Second-order bounds on the C3–C4 spin correlation in pentalene

Pentalene, C₈H₆, has the SMILES C1=CC2=CC=CC2=C1, whose order numbers its heavy atoms. It is held planar, with these (y, z) in Å and their images under (y, z) → (−y, −z): C1 (−0.07, 2.17), C2 (−1.18, 1.40), C3 (−0.73, 0), C4 (−1.14, −1.30). Hydrogens lie on the outer bisectors, with C–H = 1.09 Å. Ĥ is the Coulomb Hamiltonian of 8 π electrons (46 more are frozen) in 8 orbitals: π₁² π₂² π₃² π₄² of Hartree–Fock (RHF) in cc-pVDZ, and the 4 virtual π combinations closest to the STO-3G space. Its rounded integrals define a finite-basis problem, not the continuum one. Energies are in Eh, with totals counted from E(RHF) = −306.369 Eh. The Fock levels are π₁ −0.526 (21% each on C3 and C7), π₂ −0.411 (25% each on C1 and C5), π₃ −0.328 (24% each on C4 and C8), π₄ −0.273 (19% each on C1 and C5), π₅ 0.106 (21% each on C4 and C8), π₆ 0.315 (25% each on C1 and C5), π₇ 0.404 and π₈ 0.419 (32% each on C3 and C7). Percentages are uncertified weights of orbitals on atoms and, below, of vectors in excitations i → a of the RHF determinant (only the largest are listed).

ψ is the lowest of 900 ¹Ag states (in C₂h), and A is the C3–C4 spin correlation, the scalar product of the π spins on the two atoms, averaged over its C₂h images. Operators are projected on these states. Atomic orbitals are the valence STO-3G functions, projected on the active orbitals and Löwdin-orthogonalized. Enclose ⟨A⟩ in ψ with a width quadratic in the error of the trial states φ: the normalized Møller–Plesset wavefunctions through a given order. A sharp floor under the second level may be used. Bounds are rounded outwards. Widths are taken from the printed bounds; other table entries, intermediate steps and diagnostics use unrounded values.

As exceptions, shares of the width and ratios quoted in the text come from the printed numbers. The bound s on the sine of φ's angle to ψ is rounded up.

On the ¹Ag states, verified factorizations give A₋ = −0.75 ≤ A ≤ A₊ = 0.25. The second ¹Ag level (60% π₄ → π₅), rounded down, is β = 0.058. A verified Cholesky factorization of Ĥ − β plus a rank-one term proves that only ψ lies below it (this step needs the whole matrix, and is not timed below). Let E and a be the means in φ, r = (Ĥ − E)φ, σ = ‖r‖ and f = (A − a)φ. By Temple and Eckart, the sine of φ's angle to ψ is at most s = σ/√(σ² + (β − E)²).

For x ⊥ φ, subtracting [Ĥ, |x⟩⟨φ| − |φ⟩⟨x|] from A leaves ⟨A⟩ unchanged since ψ is an eigenstate (the hypervirial theorem). In φ, the mean becomes a′ = a − 2⟨r, x⟩ and the spread ρ = ‖f − Kx‖, where K is Ĥ − E projected off φ. Splitting ψ along and across φ then puts ⟨A⟩ between a′ ∓ 2sρ + s²(A∓ − a′ ∓ 2σ‖x‖), and solving Kx ≈ f removes the term linear in s.

Order 6 has E = −0.1042 and σ = 0.009153, so s = 0.009153/√(0.009153² + 0.1622²) ≈ 0.0564. It has a = −0.40081, ‖f‖ = 0.2859 and ⟨r, f⟩ = 0.000553. On f, K has mean 0.66122 and root mean square 0.71565, so the best multiple is x = (0.66122/0.71565²) f = 1.29 f, with ρ = 0.2859×√(1 − (0.66122/0.71565)²) ≈ 0.109. With x minimizing ρ among m vectors f, Kf, …:
m | ms | ρ | ‖x‖ | a′ | 2sρ | lower | upper
0 | – | 0.286 | 0 | −0.40081 | 0.0322 | −0.435 | −0.366
1 | 3 | 0.109 | 0.369 | −0.40224 | 0.0123 | −0.416 | −0.387
2 | 10 | 0.0527 | 0.494 | −0.40240 | 0.00594 | −0.410 | −0.394
4 | 17 | 0.0246 | 0.569 | −0.40236 | 0.00277 | −0.4063 | −0.3974
8 | 26 | 0.00463 | 0.625 | −0.40253 | 0.000522 | −0.4042 | −0.3999
16 | 36 | 9.05×10⁻⁵ | 0.629 | −0.40261 | 1.02×10⁻⁵ | −0.4038 | −0.4004

At m = 16 the bounds are −0.40261 − 1.02×10⁻⁵ − 0.00318×(0.347 + 0.012) and −0.40261 + 1.02×10⁻⁵ + 0.00318×(0.653 + 0.012). The two terms in ρ are then 0.60% of the width, against 93% at m = 0. The last x is 28% π₄ → π₅, 8.6% π₃ → π₈ and 7.2% π₁ → π₅, and its largest contributions to a′ − a are 0.00030 (π₄ → π₅), −0.00014 (π₃ π₄ → π₅ π₈) and −0.00013 (π₁ π₂ π₃ π₄ → π₅ π₆ π₇ π₈).

Diagonalization gives −0.40257, from which these errors are counted. Each row uses the first m within 15% of its best width, and the last column divides its width by 0.121, the distance from RHF's −0.282 to the uncertified true −0.403 (A₋ or A₊ marks a bound no better than that):
φ | dimension | σ | s | error of a | of the last a′ | width at m = 0 | m used | lower | upper | relative width
RHF | 1 | 0.277 | 0.979 | 0.12 | −0.048 | 1.0 | 0 | A₋ | A₊ | 8.3
order 1 | 81 | 0.127 | 0.677 | 0.062 | −0.0047 | 1.0 | 4 | −0.68 | 0.02 | 5.8
order 2 | 611 | 0.0721 | 0.422 | 0.033 | −0.0012 | 0.66 | 8 | −0.49 | −0.26 | 1.9
order 3 | 891 | 0.0435 | 0.263 | 0.018 | −0.00042 | 0.37 | 8 | −0.434 | −0.350 | 0.69
order 4 | 900 | 0.0262 | 0.160 | 0.0089 | −0.00017 | 0.22 | 8 | −0.414 | −0.383 | 0.26
order 6 | 900 | 0.00915 | 0.0564 | 0.0018 | −3.5×10⁻⁵ | 0.069 | 16 | −0.4038 | −0.4004 | 0.028
order 8 | 900 | 0.00314 | 0.0194 | 7.4×10⁻⁵ | −8.1×10⁻⁶ | 0.023 | 16 | −0.40272 | −0.40233 | 0.0032

For RHF the commutator gains less than 15%. From order 1 to order 8, s falls 35-fold, the plain width 43-fold and the corrected one 1800-fold. The RHF value, −0.282243, is first excluded by order 3, and order 8 proves that correlation in this space lowers ⟨A⟩ by 0.12008 to 0.12048. ⟨A⟩ is negative, as order 2 is the first to prove. Since separable states of two orbitals cannot go below −1/4, these two are entangled.